Rabi model with a Stark term: which of two sectors lies lower

A doublet (σz = ±1, σ₊ = σ₋† = |↑⟩⟨↓|) couples to an untruncated oscillator a. In units of a's quantum,
H = a†a + 0.1σz − 0.1σz a†a + 0.6(a + a†)(σ₊ + σ₋).
E₁ is the lowest energy among the states that H connects to |0,↓⟩ (no quanta), and E₂ the same for |0,↑⟩. Enclose E₂ − E₁.

Bounds, which may include a small safety margin, are rounded outwards (lower ones down, upper ones up), and pivots are rounded down. Gaps come from the printed numbers.

First sector. aσ₊ annihilates |0,↓⟩, and a†σ₊ and a†σ₋ alternately generate |0,↓⟩, |1,↑⟩, |2,↓⟩, |3,↑⟩, |4,↓⟩, …. In this chain d(n) = ⟨n|H|n⟩ and β(n) = ⟨n−1|H|n⟩², counting sites from 0.
|2j,↓⟩: d(2j) = 2j − 0.1 + 0.1(2j) = 2.2j − 0.1, β(2j) = 0.36(2j).
|2j+1,↑⟩: d(2j+1) = (2j+1) + 0.1 − 0.1(2j+1) = 1.8j + 1, β(2j+1) = 0.36(2j+1).
Thus d = −0.1, 1, 2.1, 2.8, 4.3, 4.6, 6.5, 6.4, … and β = 0, 0.36, 0.72, 1.08, 1.44, 1.8, 2.16, 2.52, ….

Second sector. aσ₋ annihilates |0,↑⟩, and a†σ₋ and a†σ₊ alternately generate |0,↑⟩, |1,↓⟩, |2,↑⟩, |3,↓⟩, |4,↑⟩, ….
|2j,↑⟩: d(2j) = 2j + 0.1 − 0.1(2j) = 1.8j + 0.1, β(2j) = 0.36(2j).
|2j+1,↓⟩: d(2j+1) = (2j+1) − 0.1 + 0.1(2j+1) = 2.2j + 1, β(2j+1) = 0.36(2j+1).
Thus d = 0.1, 1, 1.9, 3.2, 3.7, 5.4, 5.5, 7.6, … and β = 0, 0.36, 0.72, 1.08, 1.44, 1.8, 2.16, 2.52, ….

In the first sector, ψ = (20, −11, 4, −1) has Σψ² = 538 and Σdψ² = −40 + 121 + 33.6 + 2.8 = 117.4, and the links subtract 2(220√0.36 + 44√0.72 + 4√1.08) ≥ 346.98, so ⟨H⟩ ≤ (117.4 − 346.98)/538 ≤ −0.426. For any weight q > 0, a link can lower the energy by at most qψ(n)² + (β/q)ψ(n−1)², by a completed square. So H ≥ diag R, with R(n) = d(n) − q(n) − β(n+1)/q(n+1) and q(0) = 0. In the second sector, q(2j) = 0.8(2j) and q(2j+1) = 0.8(2j+1) give
R(2j) = 1.8j + 0.1 − 0.8(2j) − 0.45 = 0.2j − 0.35,
R(2j+1) = 2.2j + 1 − 0.8(2j+1) − 0.45 = 0.6j − 0.25.
Beyond site 4, R(n) ≥ R(6) = 0.25 ≥ x = −0.298, so there the pivots of H − x, eliminated inwards by p(n) = d(n) − x − β(n+1)/p(n+1), are at least q(n). From q(5) = 4, rounding down:
p(4): 3.998 − 1.8/4 → 3.548
p(3): 3.498 − 1.44/3.548 → 3.092
p(2): 2.198 − 1.08/3.092 → 1.848
p(1): 1.298 − 0.72/1.848 → 0.908
p(0): 0.398 − 0.36/0.908 → 0.001
All are positive, so E₂ ≥ −0.298 > −0.426 ≥ E₁.

Conversely, for E₂, ψ = (20, −13, 6, −2, 1) has Σψ² = 610 and Σdψ² = 40 + 169 + 68.4 + 12.8 + 3.7 = 293.9, and the links subtract 2(260√0.36 + 78√0.72 + 12√1.08 + 2√1.44) ≥ 474.11, so ⟨H⟩ ≤ (293.9 − 474.11)/610 ≤ −0.295. For E₁, q(2j) = 0.8(2j) and q(2j+1) = 0.8(2j+1) give
R(2j) = 2.2j − 0.1 − 0.8(2j) − 0.45 = 0.6j − 0.55,
R(2j+1) = 1.8j + 1 − 0.8(2j+1) − 0.45 = 0.2j − 0.25.
Beyond site 3, R(n) ≥ R(5) = 0.15 ≥ x = −0.431, and from q(4) = 3.2:
p(3): 3.231 − 1.44/3.2 → 2.781
p(2): 2.531 − 1.08/2.781 → 2.142
p(1): 1.431 − 0.72/2.142 → 1.094
p(0): 0.331 − 0.36/1.094 → 0.001
Hence 0.128 ≤ E₂ − E₁ ≤ −0.295 + 0.431 = 0.136.

With more digits, and the two gaps' sum relative to the splitting of about 0.132:
last site kept | E₁ | E₂ | both gaps/splitting | decided | time
1 | [−0.458, −0.363] | [−0.32, −0.19] | 1.7 | yes | 6 ms
2 | [−0.432, −0.418] | [−0.304, −0.279] | 0.30 | yes | 6 ms
3 | [−0.4294, −0.4275] | [−0.2972, −0.2944] | 0.036 | yes | 7 ms
4 | [−0.42884, −0.42868] | [−0.29686, −0.29655] | 0.0036 | yes | 6 ms
6 | [−0.42880752, −0.42880691] | [−0.2967746, −0.2967731] | 1.6e-5 | yes | 5 ms
So 0.1320323 ≤ E₂ − E₁ ≤ 0.1320345 from the last row, against 0.2 without the coupling. The last row's upper states have ⟨a†a⟩ ≈ 0.305 and ⟨σz⟩ ≈ −0.547, against ⟨a†a⟩ ≈ 0.427 and ⟨σz⟩ ≈ 0.419 (uncertified).

With the couplings scaled by λ:
λ | E₂ − E₁
0.25 | [0.195, 0.196]
0.5 | [0.181, 0.182]
0.75 | [0.160, 0.161]
1 | [0.132, 0.133]
1.25 | [0.101, 0.102]
1.5 | [0.0714, 0.0715]
2 | [0.0273, 0.0274]